Is the CCSD density matrix that of any state? HNSe with Se–N–H at 165°, (10e, 8o)

The model geometry is Cs, with these bond lengths in Å: N–Se 1.71; N–H 1.03. Angle: H–N–Se 108°. From there the angle Se–N–H is set to 165°. H is the Coulomb Hamiltonian of 10 electrons in the 8 natural orbitals of a ¹A′ CASSCF/def2-SVP solution, with 16 inner orbitals (12 a′, 4 a″) kept full. This finite model is defined by its integrals in double precision, and its lower bounds say nothing about the continuum.

Orbitals (Cs labels; main atomic weights):
1 (a′): mainly s; Se 4s 70%, N 2s 17%
2 (a′): mixed; N 2p 37%, N 2s 29%, Se 4s 20%
3 (a′): σ(N–H); N 2p 62%, H 1s 29%
4 (a′): σ(N–Se); N 2p 47%, Se 4p 34%
5 (a″): π(N–Se); Se 4p 51%, N 2p 48%
6 (a″): π*(N–Se); N 2p 52%, Se 4p 48%
7 (a′): σ*(N–Se); Se 4p 48%, N 2s 20%, non-valence 11%
8 (a′): σ*(N–H); H 1s 48%, N 2p 30%, non-valence 11%

The determinant Φ with occupations |22222000⟩ lies at −2454.3881 hartree. E is H's lowest singlet eigenvalue, in millihartree (mEh) from there, and −E will be called the correlation energy. Which positivity conditions do the CCSD moments break, and does that take the CCSD energy below E?

Energy bounds are rounded outwards (lower ones down, upper ones up), and the Hartree–Fock, MP2, CCSD and CCSD(T) energies towards E. The bounds' gaps, and the percentages that follow, come from the printed numbers.

⟨H⟩ is linear in the one- and two-electron density matrices (the moments), so its minimum under conditions that every state obeys is a lower bound, here certified in interval arithmetic. The minimizing moments are called the optimum. With annihilators a, occupations n = a†a and their total N, ⟨B†B⟩ ≥ 0 for any linear combination B of monomials aa (D), a†a† (Q) or a†a (G). For aaa (T1) or a†aa (T2), the three-electron terms cancel in ⟨B†B + BB†⟩ ≥ 0. The moments are spin-invariant, and obey the sum rules ⟨X(N − 10)⟩ = ⟨XS_z⟩ = 0 for X = 1 or a†a.

Full CI (616 ¹A′ functions) gives a state Ψ with the leading weights |22222000⟩ 0.904, |22220200⟩ 0.054, |22211110⟩ 0.014, |22202020⟩ 0.0059, |22022002⟩ 0.0048, |22112011⟩ 0.0030. Ψ proves E ≤ −113.675 and is numerically exact, so a lower bound's gap to that is its own slack. MP2, CCSD (iterated from the CISD amplitudes) and CCSD(T) are floating-point values for the same H, on the restricted Hartree–Fock solution that Φ relaxes to. Its HOMO–LUMO gap is 0.48 hartree. In mEh from Φ, it lies at −1.378, MP2 at −96.384, CCSD at −111.688 and CCSD(T) at −112.767.

The CCSD moments are symmetrized matrix elements between its left (Λ) and right states. They obey the sum rules and give its energy, but since the two states differ, squares need not be positive. Like the optima, they are uncertified. In this selection, n with no arrow counts both spins, and S is an orbital's spin.
rounded mean of | Ψ | CCSD | DQG+T1+T2 | DQG
n₁ | 1.997 | 1.998 | 1.997 | 1.994
n₂ | 1.995 | 1.996 | 1.995 | 1.986
n₃ | 1.977 | 1.978 | 1.977 | 1.971
n₄ | 1.965 | 1.967 | 1.964 | 1.957
n₅ | 1.867 | 1.873 | 1.867 | 1.857
n₆ | 0.140 | 0.133 | 0.140 | 0.165
n₇ | 0.038 | 0.035 | 0.039 | 0.045
n₈ | 0.021 | 0.020 | 0.021 | 0.026
a†₆↑a†₆↓a₅↓a₅↑ | −0.227 | −0.225 | −0.227 | −0.233
a†₇↑a†₇↓a₄↓a₄↑ | −0.082 | −0.080 | −0.084 | −0.094
a†₈↑a†₈↓a₃↓a₃↑ | −0.073 | −0.073 | −0.073 | −0.082
S₄·S₇ | −0.011 | −0.010 | −0.010 | −0.011
S₅·S₆ | −0.010 | −0.010 | −0.010 | −0.008

An eigenvalue is the least value of a condition's mean square over B with coefficients of norm 1. For the CCSD moments:
condition | eigenvalue | its operator B
D | −0.00020 | 0.90 a₇↓a₇↑ − 0.31 a₆↓a₆↑ + 0.22 a₈↓a₈↑ − 0.15 a₈↓a₇↑ + 0.15 a₈↑a₇↓ + …
Q | −0.00028 | 0.74 a†₅↑a†₅↓ − 0.61 a†₄↑a†₄↓ − 0.18 a†₃↑a†₃↓ + 0.16 a†₆↑a†₆↓ + …
G | −0.00024 | 0.77 a†₄↑a₇↓ + 0.54 a†₅↑a₆↓ + 0.30 a†₃↑a₈↓ − 0.10 a†₆↑a₅↓ + …
T1 | −0.00018 | 0.61 a₇↓a₆↑a₁↑ − 0.58 a₇↑a₆↓a₁↑ − 0.32 a₇↑a₆↓a₂↑ + 0.32 a₇↓a₆↑a₂↑ + 0.14 a₈↑a₆↓a₁↑ + …
T2 | −0.00073 | 0.45 n₆↑a₅↑ + 0.44 n₆↓a₅↑ − 0.31 a†₅↓a₆↓a₆↑ − 0.30 n₅↓a₅↑ − 0.25 a†₇↑a₆↑a₄↑ + …

CCSD violates D, for example on orbitals 3 [σ(N–H)], 4 [σ(N–Se)], 7 [σ*(N–Se)] and 8 [σ*(N–H)]. Take B₁ = a₄↑a₃↑ and B₂ = a₈↑a₇↑.
rounded mean of | Ψ | CCSD
B₁†B₁ = n₃↑n₄↑ | 0.971779 | 0.973348
B₂†B₂ = n₇↑n₈↑ | 0.000846 | 0.000545
B₁†B₂ = a†₃↑a†₄↑a₈↑a₇↑ | 0.023730 | 0.023352
In the last column the cross term's size exceeds the Cauchy–Schwarz limit √(0.973348×0.000545) = 0.023032. For B = B₁ − 38B₂, ⟨B†B⟩ = 0.973348 + 1444×0.000545 − 76×0.023352 = −0.014424, against 0.389923 in Ψ.

CCSD violates Q, for example on orbitals 4 [σ(N–Se)], 5 [π(N–Se)] and 6 [π*(N–Se)]. Take B₁ = a†₆↑a†₆↓, B₂ = a†₅↑a†₅↓ and B₃ = a†₄↑a†₄↓.
rounded mean of | Ψ | CCSD
B₁†B₁ = (1−n₆↑)(1−n₆↓) = 1 − n₆↑ − n₆↓ + n₆↑n₆↓ | 0.92090 | 0.92433
B₂†B₂ = (1−n₅↑)(1−n₅↓) = 1 − n₅↑ − n₅↓ + n₅↑n₅↓ | 0.05697 | 0.05465
B₃†B₃ = (1−n₄↑)(1−n₄↓) = 1 − n₄↑ − n₄↓ + n₄↑n₄↓ | 0.00829 | 0.00732
B₁†B₂ = a₆↓a₆↑a†₅↑a†₅↓ = a†₅↑a†₅↓a₆↓a₆↑ | −0.22735 | −0.22457
B₁†B₃ = a₆↓a₆↑a†₄↑a†₄↓ = a†₄↑a†₄↓a₆↓a₆↑ | −0.02555 | −0.02452
B₂†B₃ = a₅↓a₅↑a†₄↑a†₄↓ = a†₄↑a†₄↓a₅↓a₅↑ | 0.00746 | 0.00743
For B = 3B₁ + 13B₂ − 3B₃, the last column gives ⟨B†B⟩ = 9×0.92433 + 169×0.05465 + 9×0.00732 − 78×0.22457 + 18×0.02452 − 78×0.00743 = −0.03394, against 0.13536 in Ψ.

CCSD violates G, for example on orbitals 4 [σ(N–Se)], 5 [π(N–Se)], 6 [π*(N–Se)] and 7 [σ*(N–Se)]. Take B₁ = a†₇↑a₅↓, B₂ = a†₆↑a₄↓ and B₃ = a†₅↑a₇↓.
rounded mean of | Ψ | CCSD
B₁†B₁ = n₅↓(1−n₇↑) = n₅↓ − n₅↓n₇↑ | 0.92123 | 0.92349
B₂†B₂ = n₄↓(1−n₆↑) = n₄↓ − n₄↓n₆↑ | 0.91976 | 0.92246
B₃†B₃ = (1−n₅↑)n₇↓ = n₇↓ − n₅↑n₇↓ | 0.00661 | 0.00486
B₁†B₂ = a†₅↓a₇↑a†₆↑a₄↓ = −a†₅↓a†₆↑a₇↑a₄↓ | −0.00279 | −0.00284
B₁†B₃ = a†₅↓a₇↑a†₅↑a₇↓ = −a†₅↑a†₅↓a₇↓a₇↑ | 0.01712 | 0.01779
B₂†B₃ = a†₄↓a₆↑a†₅↑a₇↓ = a†₄↓a†₅↑a₇↓a₆↑ | −0.06759 | −0.06521
For B = B₁ − 3B₂ − 41B₃, the last column gives ⟨B†B⟩ = 0.92349 + 9×0.92246 + 1681×0.00486 + 6×0.00284 − 82×0.01779 − 246×0.06521 = −0.08811, against 2.29624 in Ψ.

CCSD violates T1, for example on orbitals 1 [mainly s], 3 [σ(N–H)], 4 [σ(N–Se)], 5 [π(N–Se)], 6 [π*(N–Se)], 7 [σ*(N–Se)] and 8 [σ*(N–H)]. Take B₁ = a₅↑a₃↑a₁↑, B₂ = a₅↑a₄↑a₁↑, B₃ = a₇↑a₆↑a₁↑ and B₄ = a₈↑a₆↑a₁↑ (braces are anticommutators).
rounded mean of | Ψ | CCSD
{B₁†, B₁} = n₁↑n₃↑n₅↑ + (1−n₁↑)(1−n₃↑)(1−n₅↑) = 1 − n₁↑ − n₃↑ − n₅↑ + n₁↑n₃↑ + n₁↑n₅↑ + n₃↑n₅↑ | 0.922450 | 0.924682
{B₂†, B₂} = n₁↑n₄↑n₅↑ + (1−n₁↑)(1−n₄↑)(1−n₅↑) | 0.918181 | 0.920535
{B₃†, B₃} = n₁↑n₆↑n₇↑ + (1−n₁↑)(1−n₆↑)(1−n₇↑) | 0.003577 | 0.001723
{B₄†, B₄} = n₁↑n₆↑n₈↑ + (1−n₁↑)(1−n₆↑)(1−n₈↑) | 0.001651 | 0.000718
{B₁†, B₂} = [n₁↑n₅↑ − (1−n₁↑)(1−n₅↑)]a†₃↑a₄↑ = −(1 − n₁↑ − n₅↑)a†₃↑a₄↑ | −0.000575 | −0.000496
{B₁†, B₃} = [n₁↑ + (1−n₁↑)]a†₃↑a†₅↑a₇↑a₆↑ = a†₃↑a†₅↑a₇↑a₆↑ | 0.009640 | 0.009477
{B₁†, B₄} = [n₁↑ + (1−n₁↑)]a†₃↑a†₅↑a₈↑a₆↑ = a†₃↑a†₅↑a₈↑a₆↑ | −0.017855 | −0.016659
{B₂†, B₃} = [n₁↑ + (1−n₁↑)]a†₄↑a†₅↑a₇↑a₆↑ = a†₄↑a†₅↑a₇↑a₆↑ | −0.041070 | −0.038354
{B₂†, B₄} = [n₁↑ + (1−n₁↑)]a†₄↑a†₅↑a₈↑a₆↑ = a†₄↑a†₅↑a₈↑a₆↑ | 0.007479 | 0.007421
{B₃†, B₄} = [n₁↑n₆↑ − (1−n₁↑)(1−n₆↑)]a†₇↑a₈↑ = −(1 − n₁↑ − n₆↑)a†₇↑a₈↑ | −0.000432 | −0.000366
For B = B₁ − 3B₂ − 66B₃ + 21B₄, the last column gives ⟨B†B + BB†⟩ = 0.924682 + 9×0.920535 + 4356×0.001723 + 441×0.000718 + 6×0.000496 − 132×0.009477 − 42×0.016659 − 396×0.038354 − 126×0.007421 + 2772×0.000366 = −0.024821, against 7.468072 in Ψ.

The lower bounds L are:
conditions | L | gap over −E | seconds
DQ | −533.782 | 370% | 0.1
DQG | −126.924 | 12% | 0.2
DQG+T1 | −120.226 | 5.8% | 0.5
DQG+T1+T2 | −114.213 | 0.47% | 4.2
Each comes with an identity ⟨H⟩ − L = a sum of squares, which holds for any moments that obey the sum rules. Split by condition, the certificates found give, in mEh:
certificate | moments | D | Q | G | T1 | T2 | rounding | ⟨H⟩ − L
DQ | Ψ | 119.734 | 300.372 | – | – | – | 0.001 | 420.107
DQ | CCSD | 120.326 | 301.767 | – | – | – | 0.001 | 422.094
DQG | Ψ | 0.829 | 3.520 | 8.898 | – | – | 0.002 | 13.249
DQG | CCSD | 0.776 | 3.736 | 10.723 | – | – | 0.001 | 15.236
DQG+T1 | Ψ | 0.034 | 1.275 | 2.415 | 2.827 | – | 0.000 | 6.551
DQG+T1 | CCSD | 0.035 | 1.317 | 4.625 | 2.561 | – | 0.000 | 8.538
DQG+T1+T2 | Ψ | 0.000 | 0.010 | 0.118 | 0.000 | 0.408 | 0.002 | 0.538
DQG+T1+T2 | CCSD | 0.000 | 0.035 | 0.612 | 0.000 | 1.877 | 0.001 | 2.525

CCSD is at least 1.987 mEh above E (about 1.7% of −E), although no state has its moments. CCSD(T) is at least 0.908 mEh above E (about 0.80% of −E). MP2 is at least 17.291 mEh above E (about 15% of −E).